Bounds on the spread of a π₁ hole in furfural

Furfural, C₅H₄O₂, has the SMILES O=Cc1ccco1, whose order numbers its heavy atoms. It is held planar, with these (y, z) in Å: O1 (0.30, 2.90), C2 (−0.52, 2.00), C3 (−0.17, 0.59), C4 (1.03, −0.08), C5 (0.72, −1.47), C6 (−0.64, −1.55), O7 (−1.20, −0.32). Hydrogens lie on the outer bisectors, with C–H = 1.09 Å. Ĥ is the Coulomb Hamiltonian of 8 π electrons (42 more are frozen) in 7 orbitals: π₁² π₂² π₃² π₄² of Hartree–Fock (RHF) in cc-pVDZ, and the 3 virtual π combinations closest to the STO-3G space. Its rounded integrals define a finite-basis problem, not the continuum one. Energies are in eV, with totals counted from E(RHF) = −341.377 Eh. The Fock levels are π₁ −17.93 (58% on O7), π₂ −14.41 (55% on O1), π₃ −11.29 (36% on C5), π₄ −9.12 (35% on C3), π₅ 4.24 (25% on C2), π₆ 7.93 (33% on C5) and π₇ 10.22 (28% each on C3 and C4). Percentages are uncertified weights of orbitals on atoms and, below, of vectors in excitations i → a of the RHF determinant (only the largest are listed).

ψ is the lowest of 490 ¹A′ states (in Cs). An electron is suddenly removed from π₁. Bound the probability F(t) that the ion is left less than t above ψ, from k Lanczos steps on the normalized hole state. Their diagonal and off-diagonal elements a_k and b_k are fixed by its first 2k energy moments (ψ comes from an untimed, verified diagonalization). Bounds are rounded outwards. Widths are taken from the printed bounds; other table entries, intermediate steps and diagnostics use unrounded values.

The π₁ spin orbital has occupation 0.9942, and its hole spreads over 784 ²A″ states with mean a₁ = 17.860, against Koopmans' 17.93. The variance, b₁² = 4.413², is 15% π₁ π₃ → π₆, 15% π₁ π₃ → π₅ and 9.1% π₁ π₄ → π₇. By Cantelli, F(10) ≤ 4.413²/(4.413² + 7.860²) ≈ 0.240 and F(34) ≥ 16.140²/(4.413² + 16.140²) ≈ 0.930.

With a₂ = 31.482 and b₂ = 9.366, the orthonormal polynomials at t = 22 are p₁ = 4.140/4.413 = 0.9381 and p₂ = (−9.482×0.9381 − 4.413)/9.366 = −1.4209. So a line at 22 can hold at most 1/(1 + 0.9381² + 1.4209²) ≈ 0.257. It does so when the Lanczos matrix is extended to 3×3 with the diagonal element 22 − 9.366×0.9381/(−1.4209) ≈ 28.2, which gives the rounded weights 0.7196 at 15.7, 0.2565 at 22 and 0.0239 at 39.9. By the Chebyshev–Markov–Stieltjes inequalities, its weight below t, without and with that line, encloses the true one: F(22) is in [0.719, 0.977]. No gap is needed.

The chain goes on with (a, b) = (32.8, 13.2), (44.8, 15.1), …, and 32 steps take 11 ms. The table bounds F(t), and its last row the most that any cell of a fine partition of the energy axis can hold:
t | k = 1 | k = 2 | k = 4 | k = 8 | k = 16 | k = 32
10 | [0, 0.240] | [0, 0.059] | [0, 0.010] | [0, 0.002] | [0, 0.001] | [0, 0.001]
14 | [0, 0.567] | [0, 0.322] | [0, 0.187] | [0, 0.144] | [0.001, 0.063] | [0.005, 0.007]
16 | [0, 0.850] | [0, 0.815] | [0.004, 0.788] | [0.064, 0.700] | [0.183, 0.610] | [0.320, 0.384]
18 | [0, 1] | [0.171, 0.961] | [0.373, 0.911] | [0.423, 0.884] | [0.500, 0.826] | [0.604, 0.749]
20 | [0.190, 1] | [0.547, 0.970] | [0.608, 0.956] | [0.668, 0.940] | [0.734, 0.922] | [0.770, 0.914]
22 | [0.467, 1] | [0.719, 0.977] | [0.742, 0.970] | [0.809, 0.956] | [0.863, 0.942] | [0.905, 0.923]
26 | [0.772, 1] | [0.842, 0.990] | [0.888, 0.979] | [0.912, 0.971] | [0.929, 0.960] | [0.941, 0.954]
34 | [0.930, 1] | [0.931, 1] | [0.953, 0.997] | [0.962, 0.991] | [0.972, 0.985] | [0.978, 0.982]
any one line | ≤ 1 | ≤ 0.95 | ≤ 0.80 | ≤ 0.64 | ≤ 0.47 | ≤ 0.33

Diagonalization (uncertified) finds the main lines 0.32 at 14.89 (30% π₄² → π₅), 0.15 at 16.31 (17% π₂ π₃ → π₅), 0.13 at 16.59 (27% π₃ π₄ → π₅) and 0.082 at 19.91 (14% π₃ π₄ → π₆). The widest interval left, at t = 18, is 1.41 eV from the line at 16.59. At k = 16, the moments prove that no state of the ion holds half of the π₁ hole, so the orbital picture fails for it.

For each hole, the same bounds on F at a window's two ends bound the weight in it:
hole | occupation | a₁ | b₁ | k | heaviest Ritz line | window | weight in it
π₁ | 0.994 | 17.86 | 4.41 | 32 | 0.319 at 14.90 | 13 to 17 | [0.522, 0.645]
π₂ | 0.970 | 15.41 | 3.85 | 32 | 0.573 at 12.94 | 11 to 15 | [0.579, 0.611]
π₃ | 0.977 | 11.60 | 3.46 | 32 | 0.929 at 10.76 | 9 to 13 | [0.929, 0.930]
π₄ | 0.960 | 9.78 | 3.19 | 32 | 0.944 at 9.07 | 7 to 11 | [0.944, 0.945]